A sum of squares for a compass model on a tree of eight sites

Each site has a spin ½ with Pauli matrices X, Y, Z, and a string is a product of these. Enclose the lowest eigenvalue E₀ of
  (a) H = −3Z₁Z₂ − 3X₂X₃ − 2Z₃Z₄ − 3Y₃Y₅ − 2X₅X₆ − 3Z₅Z₇ − 3X₇X₈
  (b) H = −4X₁X₂ − Y₂Y₃ − Z₃Z₄ − X₃X₅ − Y₅Y₆ − 4Z₅Z₇ − 4X₇X₈

Bounds are rounded outwards (lower ones down, upper ones up). Unless stated otherwise, percentages come from the rounded numbers as printed.

(a) Giving each term its own lowest eigenvalue, E₀ ≥ −19. The aim is to write the energy as a constant plus squares A†A, whose means cannot be negative. In A†A, two strings with real coefficients leave a cross term only if they commute, and a relative factor i reverses that. Take
  A₁ = 6 − 3X₂X₃ − 5Z₃Z₄ − 3Y₃Y₅
    A₁² = 79 − 36X₂X₃ − 60Z₃Z₄ − 36Y₃Y₅
  A₂ = 3 − 6Y₃Y₅ + iZ₁Y₂X₃ − 4iY₃Z₅X₆ + 3iY₃X₅Z₇
    A₂†A₂ = 71 − 36Y₃Y₅ − 12Z₁Y₂Z₃Y₅ − 48X₅X₆ − 36Z₅Z₇
  A₃ = 6X₂ − 3X₃ + 5iZ₁Y₂ + iZ₃Y₅
    A₃†A₃ = 71 − 36X₂X₃ − 60Z₁Z₂ − 6Y₃Y₅ + 10Z₁Y₂Z₃Y₅
  A₄ = Z₅ − 2Z₇ + 2iY₇X₈
    A₄†A₄ = 9 − 4Z₅Z₇ − 8X₇X₈
Let W = 4A₁² + 5A₂†A₂ + 6A₃†A₃ + 45A₄†A₄, and compare it with the energy term by term:
operator | coefficient in W | in 120H
Z₁Z₂ | 6·(−60) = −360 | −360
X₂X₃ | 4·(−36) + 6·(−36) = −360 | −360
Z₃Z₄ | 4·(−60) = −240 | −240
Y₃Y₅ | 4·(−36) + 5·(−36) + 6·(−6) = −360 | −360
X₅X₆ | 5·(−48) = −240 | −240
Z₅Z₇ | 5·(−36) + 45·(−4) = −360 | −360
X₇X₈ | 45·(−8) = −360 | −360
Z₁Y₂Z₃Y₅ | 5·(−12) + 6·10 = 0 | 0
1 | 4·79 + 5·71 + 6·71 + 45·9 = 1502 | 0
So 120H = W − 1502. As ⟨W⟩ ≥ 0, E₀ ≥ −751/60 ≥ −12.5167.

For an upper bound, take these blocks side by side (unnormalized, with Z = 1 on ↑):
  4|↑↑↑⟩ + |↑↓↓⟩ on sites 1, 2 and 3, with ⟨Y₃⟩ = 0, ⟨Z₃⟩ = ⟨Z₁Z₂⟩ = 15/17, ⟨X₂X₃⟩ = 8/17
  |↑⟩ on site 4, with ⟨Z₄⟩ = 1
  5|↑↑↑⟩ + 3|↑↓↓⟩ + 3|↓↑↑⟩ + 5|↓↓↓⟩ on sites 5, 7 and 8, with ⟨X₅⟩ = ⟨X₇X₈⟩ = 15/17, ⟨Y₅⟩ = 0, ⟨Z₅Z₇⟩ = 8/17
  |↑⟩ + |↓⟩ on site 6, with ⟨X₆⟩ = 1
A term's mean is the product of its parts' means in the blocks. This gives ⟨H⟩ = −3·(15/17) − 3·(8/17) − 2·(15/17) − 2·(15/17) − 3·(8/17) − 3·(15/17) = −198/17 ≤ −11.6470.

Hence −12.5167 ≤ E₀ ≤ −11.6470, a gap of 7.5% of the trial energy's depth below the spectrum's mean (at 0). Numerically (uncertified) E₀ ≈ −12.4202, so the upper bound has 89% of the slack. Of the unrounded lower bound's slack in the ground state, in shares rounded to add up, the squares in turn hold 38%, 14%, 6%, 42%.

(b) Term by term, E₀ ≥ −16. Take
  A₁ = 6 − Y₂Y₃ − 5Z₃Z₄ − 3X₃X₅ − 3iX₅Y₆Z₇ − 4iZ₅Y₇X₈
    A₁†A₁ = 96 − 12Y₂Y₃ − 60Z₃Z₄ − 36X₃X₅ + 24X₃Y₅Y₇X₈ − 24Y₅Y₆X₇X₈
  A₂ = 10 − Y₅Y₆ − 6Z₅Z₇ − 6X₇X₈ + iX₃Y₅Z₇
    A₂†A₂ = 174 − 20Y₅Y₆ − 120Z₅Z₇ − 120X₇X₈ + 12Y₅Y₆X₇X₈ − 12X₃X₅ − 12X₃Y₅Y₇X₈
  A₃ = 4Y₂ − Y₃ + 4iX₁Z₂
    A₃†A₃ = 33 − 8Y₂Y₃ − 32X₁X₂
Let W = A₁†A₁ + 2A₂†A₂ + 6A₃†A₃:
operator | in W | in 60H
X₁X₂ | 6·(−32) = −192 | −240
Y₂Y₃ | −12 + 6·(−8) = −60 | −60
Z₃Z₄ | −60 | −60
X₃X₅ | −36 + 2·(−12) = −60 | −60
Y₅Y₆ | 2·(−20) = −40 | −60
Z₅Z₇ | 2·(−120) = −240 | −240
X₇X₈ | 2·(−120) = −240 | −240
X₃Y₅Y₇X₈ | 24 + 2·(−12) = 0 | 0
Y₅Y₆X₇X₈ | −24 + 2·12 = 0 | 0
1 | 96 + 2·174 + 6·33 = 642 | 0
So 60H = W − 642 − 48X₁X₂ − 20Y₅Y₆. As ⟨W⟩ ≥ 0 and no string's mean exceeds 1 in size, E₀ ≥ (−642 − 48 − 20)/60 = −71/6 ≥ −11.8334.

For an upper bound, start from the uniform mixture with X₁X₂ = Z₃Z₄ = Y₅Y₆ = X₇X₈ = 1. With c = cos θ and s = sin θ, U = exp(iθG/2) has U†PU = cP + i·sPG if P anticommutes with G. Apply U in turn for
  G = X₅Y₆Z₇, c₁ = 4/5, s₁ = −3/5
  G = X₃Z₅Y₆, c₂ = 12/13, s₂ = 5/13
Only products of the fixed strings have nonzero means in the starting state, so ⟨X₁X₂⟩ = 1, ⟨Y₂Y₃⟩ = 0, ⟨Z₃Z₄⟩ = c₂ = 12/13, ⟨X₃X₅⟩ = c₁s₂ = 4/13, ⟨Y₅Y₆⟩ = c₁c₂ = 48/65, ⟨Z₅Z₇⟩ = −s₁ = 3/5, ⟨X₇X₈⟩ = c₁ = 4/5. This gives ⟨H⟩ = −4 − 12/13 − 4/13 − 48/65 − 4·(3/5) − 4·(4/5) = −752/65 ≤ −11.5692.

Hence −11.8334 ≤ E₀ ≤ −11.5692, a gap of 2.3% of the trial energy's depth below the spectrum's mean (at 0). Numerically E₀ ≈ −11.6725, so the lower bound has 61% of the slack. The squares hold 9%, 21%, 4%, and the leftover terms 66%.